How much charge puts OLi¹⁰⁺'s 4fφ level at −3.125?

An electron in ℝ³ has H = −½Δ − λ(8/r_A + 3/r_B) in atomic units, with A and B fixed 0.8 apart. 4fφ is the lowest level with axial angular momentum 3. We enclose the coupling λ at which its energy is −3.125.

Bounds are rounded outwards (lower ones down, upper ones up), and the denominator ⟨P·WP⟩ is rounded down. Gaps come from the printed bounds.

Put ξ = (r_A+r_B)/0.8, η = (r_B−r_A)/0.8 and ψ = (x+iy)³e^(−ξ)P(ξ,η), with AB along z. Times 2r_Ar_B, the equation becomes LP = λWP, with W = 8.8ξ + 4η ≥ 4.8 and
LP = −(ξ²−1)(P_ξξ − 2P_ξ) − 8ξ(P_ξ − P) − (1−η²)(P_ηη − P) + 8ηP_η.
L is symmetric for the weight [(ξ²−1)(1−η²)]³e^(−2ξ), under which ξ and η are independent, with ⟨ξ⟩ = 591/154, ⟨ξ²⟩ = 1259/77, ⟨ξ³⟩ = 11845/154, ⟨ξ⁴⟩ = 4368/11, ⟨η²⟩ = 1/9, ⟨η⁴⟩ = 1/33, ⟨η⁶⟩ = 5/429 and ⟨η⁸⟩ = 7/1287.

λ is the lowest eigenvalue of this problem, and Temple's bound needs a floor ρ under the second. The values of 1/λ are the eigenvalues of the attraction relative to −½Δ + 3.125. For one charge Z they are (2/5)Z times 1/4 (once), 1/5, 1/6, …, from hydrogen's levels at m = 3. By Weyl's inequality, the sum's second is at most A's second plus B's first. So 1/λ₂ ≤ (16/5)(1/5) + (6/5)(1/4), and ρ = 50/47 will do. Adding the two top ones already gives λ ≥ 10/11.

L acts as
L(1) = 1 + 8ξ − η²,
L(η) = 9η + 8ξη − η³,
L(η²) = −2 + 19η² + 8ξη² − η⁴,
L(ξ) = −2 − 7ξ + 10ξ² − ξη²,
so P = 44 + ξ + 21η + 6η² has LP = 30 + 345ξ + 189η + 10ξ² + 168ξη + 70η² + 47ξη² − 21η³ − 6η⁴ and WP = 387.2ξ + 176η + 8.8ξ² + 188.8ξη + 84η² + 52.8ξη² + 24η³.
Then ⟨P·LP⟩/⟨P·WP⟩ ≈ 77614.60/83508.54, the mean, is between 0.92942 and 0.92943, so λ ≤ 0.92943. The residual f = LP − 0.93WP is
30 − 15.096ξ + 25.32η + 1.816ξ² − 7.584ξη − 8.12η² − 2.104ξη² − 43.32η³ − 6η⁴.
Averaged over η, f² is about 864.92 − 908.49ξ + 346.50ξ² − 55.678ξ³ + 3.2979ξ⁴, and its exact coefficients give ⟨f²⟩ ≤ 71.0. The variance is at most ⟨f²/W⟩/⟨P·WP⟩, and W ≥ 4.8 puts that under 71.0/(4.8×83508.54) ≤ 0.000178. Temple's bound, mean − variance/(ρ − mean), is λ ≥ 0.92942 − 0.000178/(50/47 − 0.92943) ≥ 0.9280.

Goerisch's device recovers what W ≥ 4.8 wastes: for any polynomial w, ⟨f²/W⟩ ≤ 2⟨fw⟩ − ⟨Ww²⟩ + ⟨(f−Ww)²⟩/4.8. From 14.8 at w = 0, the best w of degrees (0,1) in ξ and η gives 7.90 (λ ≥ 0.92871), (1,2) gives 5.24 (λ ≥ 0.92895), (1,4) gives 4.24 (λ ≥ 0.92904), (2,6) gives 2.29 (λ ≥ 0.92921) and (4,8) gives 1.78 (λ ≥ 0.92926).

At w = 0, dropping any term but the 44 from 44 + ξ + 21η + 6η² leaves [0.854, 0.936] without 21η, [0.9233, 0.9297] without 6η² and [0.9267, 0.9296] without ξ.

Lehmann's method maximizes Temple's bound over all P of given degrees in ξ and η, still with ρ = 50/47. The small w has the same degrees as P, and the large w, which the gap refers to, one more in ξ and two more in η. Each row raises whichever degree turns out to help more.
degrees | λ ≥ (small w) | λ ≥ (large w) | λ ≤ | gap/λ | time
(0,0) | 0.856 | 0.921 | 0.936 | 1.6% | 2 ms
(0,1) | 0.9228 | 0.9281 | 0.9298 | 0.18% | 3 ms
(0,2) | 0.92726 | 0.92886 | 0.92953 | 0.072% | 5 ms
(1,2) | 0.92898 | 0.92924 | 0.92937 | 0.014% | 10 ms
(2,2) | 0.929180 | 0.929313 | 0.929357 | 0.0047% | 20 ms
(2,3) | 0.929302 | 0.929333 | 0.929354 | 0.0023% | 40 ms
(3,3) | 0.9293389 | 0.9293471 | 0.9293523 | 0.00056% | 80 ms
(4,3) | 0.9293469 | 0.9293503 | 0.9293521 | 0.00019% | 0.1 s
(5,3) | 0.92934898 | 0.92935126 | 0.92935206 | 8.6×10⁻⁵% | 0.2 s

By scaling, charges 8 and 3 at the distance 0.8λ have the energy (−3.125)/λ². By the virial theorem, distance times energy falls as they part, so OLi¹⁰⁺ at 0.8 has 4fφ below (−3.125)/0.929353 ≤ −3.362.